Raising a lower bound with T1 and T2 operators, a few at a time: 4 electrons in 4 orbitals of CrHO₃⁻

CrHO₃⁻, tetrahedral at the metal. Bond lengths in Å: Cr–H 1.65; Cr–O5 1.63. We keep 4 electrons in 4 localized RHF/def2-SVP orbitals, and freeze the other 46. Filled in the mean field: 1 = σ(Cr–H), 2 = π(Cr–O5). Empty: 3 = d(Cr), 4 = σ*(Cr–H).

Let a_p and b_p remove an up and a down electron from orbital p, and E_pq = a_p†a_q + b_p†b_q. Then H = Σ h_pq E_pq + ½ Σ (pq|rs) (E_pq E_rs − δ_qr E_ps) is defined by these rounded integrals, with h_pq = h_qp and (pq|rs) = (qp|rs) = (rs|pq). Any others are set to zero. That can drop small repulsion integrals, apart from their mean field, which we add to h. With that and the rounding, this H is only a model of the active space. Energies are in millihartree.
h11 = −1396, h22 = −1428, h33 = −1192, h44 = −1087, h12 = 21, h13 = 8, h14 = −75, h23 = 28, h24 = −13, h34 = −46
(11|11) = 530, (11|22) = 273, (11|33) = 381, (11|44) = 449, (22|22) = 590, (22|33) = 390, (22|44) = 331, (33|33) = 590, (33|44) = 468, (44|44) = 477
(12|12) = 8, (13|13) = 7, (14|14) = 138, (23|23) = 63, (24|24) = 28, (34|34) = 20
(11|12) = 5, (11|14) = −41, (11|23) = −52, (11|24) = −34, (22|12) = −14, (22|13) = −2, (22|14) = 60, (22|23) = 73, (22|24) = 58, (22|34) = 41, (33|12) = −25, (33|14) = 134, (33|23) = −71, (33|24) = −25, (44|12) = −14, (44|14) = 49, (44|23) = −55, (44|24) = −35
(12|13) = −3, (12|14) = −24, (12|23) = 4, (12|24) = 4, (12|34) = −2, (13|23) = −2, (13|24) = −3, (13|34) = 7, (14|23) = −28, (14|24) = −11, (23|24) = 36, (23|34) = 11, (24|34) = 7

E₀ is the lowest energy of this finite-basis H for N↑ = 2 up and N↓ = 2 down electrons. Write u_p = a_p†a_p and d_p = b_p†b_p for the occupations. ⟨H⟩ is linear in the moments, the expectation values of normal-ordered products, which make up the reduced density matrices (RDMs). As H is real, we can take the state to be real, so that a product and its adjoint have the same moment. We also average every state over exchanging up and down, so that ⟨d1⟩ = ⟨u1⟩ and so on. Minimizing ⟨H⟩ over all values of the moments that meet a chosen set of necessary conditions is a semidefinite program, and gives a lower bound (the variational 2-RDM method, or bootstrap).

The N-representability conditions that we impose are:
- Sum rules: ⟨(N↑ − 2)X⟩ = ⟨(N↓ − 2)X⟩ = 0, where X is 1, a_p†a_q or b_p†b_q.
- The square O†O has ⟨O†O⟩ ≥ 0 for every real combination O of the operators in a chosen basis, so that their moment matrix ⟨A†B⟩ is positive semidefinite. It has a block for each way of changing N↑ and N↓, up to exchanging them: a†a (with b†b and 1), a†b, aa, ba, a†a†, a†b†, a and a†. Complete blocks give the P (pair), Q (hole pair) and G (particle–hole) conditions.

For a cubic operator O, the three-body terms cancel in the anticommutator {O†, O} = O†O + OO†, which we take as its square. So ⟨{O†, O}⟩ ≥ 0 is one more condition on the same moments (Erdahl). Cubic operators in the basis get blocks of their own, with entries ⟨{A†, B}⟩. The blocks are a†aa (with b†ba) and b†aa, which if complete give the T2 condition, and aaa and baa, which give T1. As in the T2′ condition, block a†aa can also take linear operators L′ and L″, through ⟨(O + L′)†(O + L′) + (O + L″)(O + L″)†⟩ ≥ 0.

This H is small enough to diagonalize, so we do that first. To make a trial state, we take the main kets of the exact lowest state, and optimize and round their amplitudes. This trial state, which we don't normalize, gives an upper bound. In its kets, pq creates the singlet pair a_p†b_q† + a_q†b_p†, and pp creates a_p†b_p†.
ψ = 1000|11 22⟩ − 176|22 44⟩ − 88|11 33⟩ − 52|11 23⟩ − 47|11 34⟩ + 35|14 23⟩ − 28|11 44⟩ + 24|14 22⟩ − 16|12 44⟩ + 12|33 44⟩ + 10|13 24⟩ + 9|14 33⟩ − 8|13 22⟩ − 7|12 33⟩ − 5|22 33⟩ − 4|11 24⟩ + 3|22 34⟩
Its energy is U ≈ −3489.634, and its correlation energy, counted from its first ket, is 38. The orbitals hold 1.94, 1.97, 0.03 and 0.07 electrons, each rounded separately. By the gap we mean U minus the lower bound, and by a gain or loss a rise or fall of the lower bound. We also use E₀ to judge our progress and decide when to stop.

We start with every linear and quadratic operator in the basis. The bound is then −3490.275.

At each step we look for single operators or small groups that would rule out the current minimizer, and shortlist them, mainly by cheap estimates that use ψ. We try each candidate by solving again, and keep the one that raises the bound most per operator. Those that we show or work through are picked afterwards: the winner, and a sample that favours large gains and violations. Choices are made before rounding, and ties or very near ties are broken arbitrarily. Gains, losses and computed bounds follow from the rounded gaps, so a very small gain or loss shows as zero. Moments, matrix entries, weights and other diagnostics are each rounded from unrounded values, so they can disagree in the last digits, or show as zero when small. Numbers are computed in floating point unless they are called proved. Proved bounds are rounded outwards, and the windows between them come from the printed numbers, as do percentages. By the minimizer we mean the optimal moments, taken near their analytic centre if they aren't unique.

The dual solution is a certificate: it writes ⟨H⟩ as the bound plus nonnegative terms, such as weighted squares. A term's slack is its value in ψ, so the slacks add up to the gap and show where the bound, or ψ, falls short. In a tight certificate, an operator's square can therefore have a large weight only if the operator nearly annihilates ψ. A certificate's split into squares isn't unique, so squares that we quote in different places can come from different splits.

Step 1. The gap is 0.641. We try 24 candidates, and show 5.
Terms with most slack, taking at most one from each block: the square of a1†a4 + b1†b4 − 0.53 a2†a3 + 1.43 + … with weight 152 has 0.45.
Gains from some candidates: b1†a2a1, b1†a3a1 and b2†a3a2 → 0.008; b1†a3a1 and b2†a3a2 → 0.008; b4a2a1 and b2a4a1 → 0.001; b1a3a1, b2a4a1 and b3a4a1 → 0.004; b2a4a1 and b1a4a2 → 0.008.
A larger group can help where its members can't. So when progress is slow, we may also add many of a block's operators at once, and repeatedly drop those that the certificate needs least. Of the groups along the way that are small enough for one step (never over 14) and keep over 15% of the gain that the pruning starts with, we take the one that gains most per operator. Blocks that are hardly violated or lack fewer than four operators are left out. A dash means that the operators added gain too little to be worth pruning, or that pruning left no such group. In block a†aa the pruning starts from only 64 of the missing operators.
block | lowest eigenvalue if complete | missing operators | gain from all | group left by pruning | its gain | per operator
a†aa | −0.0034 | 96 | 0.630 | – | – | –
b†aa | −0.0016 | 24 | 0.375 | b1†a2a1, b1†a3a2, b1†a4a3, b2†a2a1, b2†a4a3, b3†a2a1, b3†a3a1, b3†a4a1, b3†a4a2, b4†a2a1, b4†a3a1, b4†a3a2, b4†a4a2, b4†a4a3 | 0.247 | 0.018
baa | −0.0016 | 24 | 0.375 | b1a2a1, b2a2a1, b4a2a1, b3a3a1, b4a3a1, b1a4a1, b4a4a1, b3a3a2, b3a4a2, b4a4a2, b1a4a3, b2a4a3, b3a4a3, b4a4a3 | 0.247 | 0.018
We keep b1†a2a1, b1†a3a2, b1†a4a3, b2†a2a1, b2†a4a3, b3†a2a1, b3†a3a1, b3†a4a1, b3†a4a2, b4†a2a1, b4†a3a1, b4†a3a2, b4†a4a2 and b4†a4a3.

In tables, O combines the new operators, and perhaps some already in the basis, so that its square has a negative average at the minimizer.

Step 2. The gap is 0.394. We try 20 candidates, and show 6.
The minimizer has ⟨u3d3⟩ = 0.0084 (0.0077 in ψ) and ⟨u2d3⟩ = 0.0049 (0.0045 in ψ). For A = b3†a3a2, B = b1†a2a1, C = b2†a4a3 and D = b3†a2a1,
⟨{A†, A}⟩ = ⟨u3⟩ + ⟨u2u3⟩ − ⟨u2d3⟩ − ⟨u3d3⟩ = 0.00223
⟨{A†, B}⟩ = ⟨a1†b3†b1a3⟩ = −0.00065, ⟨{B†, B}⟩ = ⟨u1⟩ + ⟨u1u2⟩ − ⟨u1d1⟩ − ⟨u1d2⟩ = 0.0021
⟨{A†, C}⟩ = ⟨a2†b2†b4a3⟩ = −0.0447, ⟨{B†, C}⟩ = 0, ⟨{C†, C}⟩ = ⟨u2⟩ − ⟨u2d3⟩ − ⟨u2d4⟩ + ⟨u3u4⟩ = 0.947
⟨{A†, D}⟩ = −⟨u2a1†a3⟩ + ⟨d3a1†a3⟩ = 0.0095, ⟨{B†, D}⟩ = ⟨a1†a3⟩ − ⟨d1a1†a3⟩ − ⟨d2a1†a3⟩ = 0.009, ⟨{C†, D}⟩ = 0, ⟨{D†, D}⟩ = ⟨u3⟩ + ⟨u1u2⟩ − ⟨u1d3⟩ − ⟨u2d3⟩ = 0.95
So O = A + 0.3B + 0.05C − 0.01D has ⟨{O†, O}⟩ = −0.00022, against 0.000084 in ψ.
Adding b3†a3a2 gains 0.022.
Other candidates:
add | O | ⟨{O†, O}⟩ | in ψ | gain
b1†a4a2 | b1†a3a2 + 0.6 b1†a4a2 + 0.4 b1†a2a1 + 0.4 b3†a4a1 + 0.11 b4†a2a1 − 0.02 b1†a4a3 | −0.00021 | 0.000090 | 0.034
b2†a4a1 | b2†a4a1 + 0.4 b3†a4a1 − 0.3 b3†a3a1 − 0.06 b3†a2a1 + 0.05 b3†a4a2 − 0.03 b4†a2a1 | −0.000065 | 0.000041 | 0.004
b2†a3a2 | b2†a3a2 + 0.7 b2†a2a1 − 0.4 b1†a3a2 + 0.1 b3†a4a2 − 0.04 b3†a2a1 | −0.00036 | 0.00038 | 0.029
b4†a4a1 | b4†a4a1 + 0.9 b4†a4a3 − 0.6 b4†a3a1 + 0.4 b1†a3a2 − 0.12 b1†a4a3 + 0.03 b2†a4a3 | −0.00054 | 0.00035 | 0.038
b4a2a1, b2a4a1, b2a4a2 | b2a4a1 + 0.4 b4a2a1 − 0.06 b2a4a2 | −0.000083 | 0.00029 | 0.002
We keep b4†a4a1, which takes two electrons from σ(Cr–H) and σ*(Cr–H) and puts one into σ*(Cr–H). The new certificate has b4†a4a1 in the square of b4†a4a1 + 0.54 b3†a4a1 − 0.28 b4†a3a1 − 0.25 b4†a4a2 + …, with weight 127.

Step 3. The gap is 0.356. We try 13 candidates, and show 5.
Terms with most slack: the square of a1†a4 + b1†b4 − 0.63 a2†a3 + 1.34 + … with weight 92 has 0.24.
add | O | ⟨{O†, O}⟩ | in ψ | gain
b1†a4a1 | b1†a4a1 + 0.5 b1†a2a1 + 0.4 b3†a4a1 − 0.3 b1†a3a2 + 0.03 b4†a2a1 + 0.006 b3†a2a1 | −0.000062 | 0.000069 | 0.008
b1†a4a2 | (no short one found with round coefficients and a sizeable violation) | – | – | 0.022
b1†a4a2, b2†a3a1, b2†a3a2 | b2†a3a2 − 0.9 b1†a2a1 + 0.3 b1†a3a2 + 0.2 b4†a3a1 + 0.15 b1†a4a2 + 0.1 b2†a3a1 | −0.00023 | 0.00013 | 0.060
b1†a4a2, b2†a3a2, b2†a4a2 | b2†a3a2 − 0.7 b1†a2a1 + 0.14 b4†a3a1 + 0.1 b1†a4a2 + 0.1 b2†a4a2 | −0.000091 | 0.00017 | 0.050
b2†a3a2 | b1†a2a1 − b2†a3a2 + 0.5 b2†a2a1 + 0.5 b3†a3a1 + 0.03 b4†a2a1 + 0.02 b1†a4a3 | −0.00018 | 0.00037 | 0.009
We keep b1†a4a2, which takes two electrons from π(Cr–O5) and σ*(Cr–H) and puts one into σ(Cr–H). To see why b1†a4a2 and b4†a2a1 go together, note that b1†a4a2|22 44⟩ = b4†a2a1|11 22⟩. These kets have amplitudes −176 and 1000 in ψ, so they cancel in b1†a4a2 + 0.18 b4†a2a1. Its square averages to 0.012 in ψ, against 0.041 for b1†a4a2 alone. The new certificate has b1†a4a2 in the square of b3†a3a1 + 0.94 b4†a4a2 − 0.81 b4†a3a2 + 0.31 b1†a4a2 + 0.25 b3†a4a1 + …, with weight 75, and its cross terms with b1†a4a2 supply −12 of the coefficient −12 of ⟨a1†b1†b3a2⟩ in ⟨H⟩.

Step 4. The gap is 0.334. We try 12 candidates, and show 3.
Slack in each block or other part of the certificate, leaving out any that rounds to zero: a†a 0.238, a†b 0.028, ba 0.002, a†b† 0.047, b†aa 0.019.
add | O | ⟨{O†, O}⟩ | in ψ | gain
b1†a4a1 | b1†a4a1 + 0.6 b1†a2a1 − 0.5 b4†a4a3 + 0.4 b3†a4a1 + 0.3 b1†a4a2 + 0.07 b4†a2a1 | −0.00014 | 0.00011 | 0.014
b2†a3a1 | (no short one found with round coefficients and a sizeable violation) | – | – | 0.019
b3†a3a2 | b3†a3a2 + 0.9 b4†a4a3 − 0.15 b1†a4a2 + 0.05 b2†a4a3 − 0.02 b1†a4a3 | −0.00019 | 0.00027 | 0.006
We keep b2†a3a1, which takes two electrons from σ(Cr–H) and d(Cr) and puts one into π(Cr–O5).

Step 5. The gap is 0.315. We try 11 candidates, and show 3.
add | O | ⟨{O†, O}⟩ | in ψ | gain
b1†a4a1 | b1†a4a1 + 0.6 b1†a2a1 + 0.4 b3†a4a1 − 0.4 b4†a4a3 + 0.3 b1†a4a2 + 0.07 b4†a2a1 | −0.00012 | 0.00013 | 0.016
b2†a3a2 | b2†a3a2 − 0.4 b1†a2a1 + 0.09 b2†a3a1 − 0.024 b4†a2a1 − 0.01 b1†a4a3 − 0.01 b3†a2a1 | −0.000053 | 0.00016 | 0.019
b3†a3a2 | b3†a3a2 + 0.8 b4†a4a3 − 0.13 b1†a4a2 + 0.05 b2†a4a3 − 0.02 b1†a4a3 − 0.01 b3†a2a1 | −0.00023 | 0.00018 | 0.005
We keep b2†a3a2, which takes two electrons from π(Cr–O5) and d(Cr) and puts one into π(Cr–O5). The new certificate has b2†a3a2 in the square of b2†a3a2 + 0.45 b4†a4a3 − 0.42 b4†a3a2 − 0.22 b3†a3a1 + …, with weight 139, and its cross terms with b2†a3a2 supply 118 of the coefficient 232 of ⟨d2a2†a4⟩ in ⟨H⟩.

Step 6. The gap is 0.296. We try 6 candidates, and show 4.
Gains from some candidates: b1†a4a1 → 0.010; b2†a4a1 → 0.012; b2†a4a2 → 0.010; b3†a3a2 → 0.003.
We again add many operators at once and prune them. In block a†aa the pruning starts from only 64 of the missing operators.
block | lowest eigenvalue if complete | missing operators | gain from all | group left by pruning | its gain | per operator
a†aa | −0.0013 | 96 | 0.285 | – | – | –
b†aa | −0.00017 | 6 | 0.030 | b2†a4a1, b2†a4a2, b3†a4a3 | 0.027 | 0.0090
baa | −0.00017 | 24 | 0.030 | b3a2a1, b4a2a1, b2a3a1, b3a3a1, b1a4a1, b4a4a1, b2a3a2, b3a3a2, b2a4a2, b3a4a2, b1a4a3, b2a4a3, b3a4a3, b4a4a3 | 0.012 | 0.0009
We keep b2†a4a1, which takes two electrons from σ(Cr–H) and σ*(Cr–H) and puts one into π(Cr–O5).

Step 7. The gap is 0.284. We try 5 candidates.
As a check, we then solve for each operator not yet in block b†aa, with these gains: b1†a3a1 → 0.004; b1†a4a1 → 0.009; b2†a4a2 → 0.011; b3†a3a2 → 0.002; b3†a4a3 → 0.006.
The best of these is also the best of our candidates. We keep b2†a4a2, which takes two electrons from π(Cr–O5) and σ*(Cr–H) and puts one into π(Cr–O5). The new certificate has b2†a4a2 in the square of b4†a4a2 + 0.8 b3†a4a1 + 0.71 b3†a3a1 − 0.59 b2†a4a2 + …, with weight 75.

Step 8. The gap is 0.273. We try 4 candidates, and show 1.
add | O | ⟨{O†, O}⟩ | in ψ | gain
b3†a4a3 | (no short one found with round coefficients and a sizeable violation) | – | – | 0.004
We keep b3†a4a3, which takes two electrons from d(Cr) and σ*(Cr–H) and puts one into d(Cr). The new certificate has b3†a4a3 in the square of b1†a3a2 + 0.94 b4†a4a3 − 0.88 b2†a4a1 + 0.68 b2†a3a2 + 0.52 b3†a4a3 + …, with weight 88, and its cross terms with b3†a4a3 supply 63 of the coefficient 144 of ⟨a2†b3†b2a4⟩ in ⟨H⟩.

At step 8 we also tried adding many operators at once and pruning them, but got no better small group. With 21 operators added, the bound is −3489.903 and the gap is 0.269. We stop here, after trying two more steps and undoing them, because they gain little per operator. The first one's best candidate, b1†a4a1, would gain only 0.002. Adding many operators at once and pruning them gives no better small group.

Gains from completing one block: a†aa → 0.258; b†aa → 0.003; aaa → 0.000; baa → 0.003.
Completing every cubic block would leave a gap of 0.011.

To see which of the first 7 choices still matter, we take each out of the final basis in turn:
operators | gain when added | loss if removed now
b1†a2a1, b1†a3a2, b1†a4a3, b2†a2a1, b2†a4a3, b3†a2a1, b3†a3a1, b3†a4a1, b3†a4a2, b4†a2a1, b4†a3a1, b4†a3a2, b4†a4a2, b4†a4a3 | 0.247 | 0.357
b4†a4a1 | 0.038 | 0.006
b1†a4a2 | 0.022 | 0.035
b2†a3a1 | 0.019 | 0.019
b2†a3a2 | 0.019 | 0.014
b2†a4a1 | 0.012 | 0.011
b2†a4a2 | 0.011 | 0.009

Call an orbital full if it holds over 1.5 electrons in ψ, empty if under 0.5, and otherwise half-full. This is what the bound loses when a whole class of operators is taken out of the basis, leaving aside the constant and any linear operators:
takes electrons from | puts them into | operators | loss
full, full | full | 2 | 0.080
empty, full | full | 6 | 0.101
empty, empty | full | 2 | 0.036
full, full | empty | 2 | 0.090
empty, full | empty | 7 | 0.166
empty, empty | empty | 2 | 0.031

The sum-of-squares certificate for the conditions that we chose, rounded to rational numbers and verified in exact arithmetic, proves E₀ ≥ −3489.903. These are some of its main squares:
weight | operator | slack
311 | a1†b4 + 0.36 a1†b1 + 0.36 a2†b4 − 0.18 a1†b3 + … | 0.021
118 | b1†b4 − 0.43 a2†a3 − 0.4 u1 + 0.82 + … | 0.103
117 | a1†a4 − 0.4 d1 − 0.4 b2†b3 + 0.73 + … | 0.083
178 | b4†a3a2 + 0.84 b3†a4a1 − 0.4 b3†a3a1 − 0.39 b2†a3a2 + … | 0.001
151 | b4†a4a2 + 0.77 b3†a3a1 + 0.68 b1†a2a1 − 0.61 b2†a2a1 + … | 0.006
101 | b4†a4a3 + 0.82 b1†a3a2 − 0.77 b2†a4a1 + 0.46 b2†a3a2 + … | 0.001
Note that d1|11 22⟩ = |11 22⟩. So this ket of ψ is annihilated by d1 − 1. Its square averages to 0.032 in ψ, against 1.0 for d1 alone.
Since b4†a3a2 takes an electron from the nearly empty d(Cr), and its adjoint puts an electron into the nearly full π(Cr–O5), both nearly annihilate ψ, and its square averages to only 0.0011 there.
Since b1†a3a2 takes an electron from the nearly empty d(Cr), and its adjoint puts an electron into the nearly full π(Cr–O5), both nearly annihilate ψ, and its square averages to only 0.0029 there.

With the trial state, we have proved −3489.903 ≤ E₀ ≤ −3489.633, a window of 0.270, or 0.71% of ψ's correlation energy. Our earlier diagonalization gave E₀ ≈ −3489.645, so the lower bound is off by 0.258 and the upper by 0.012.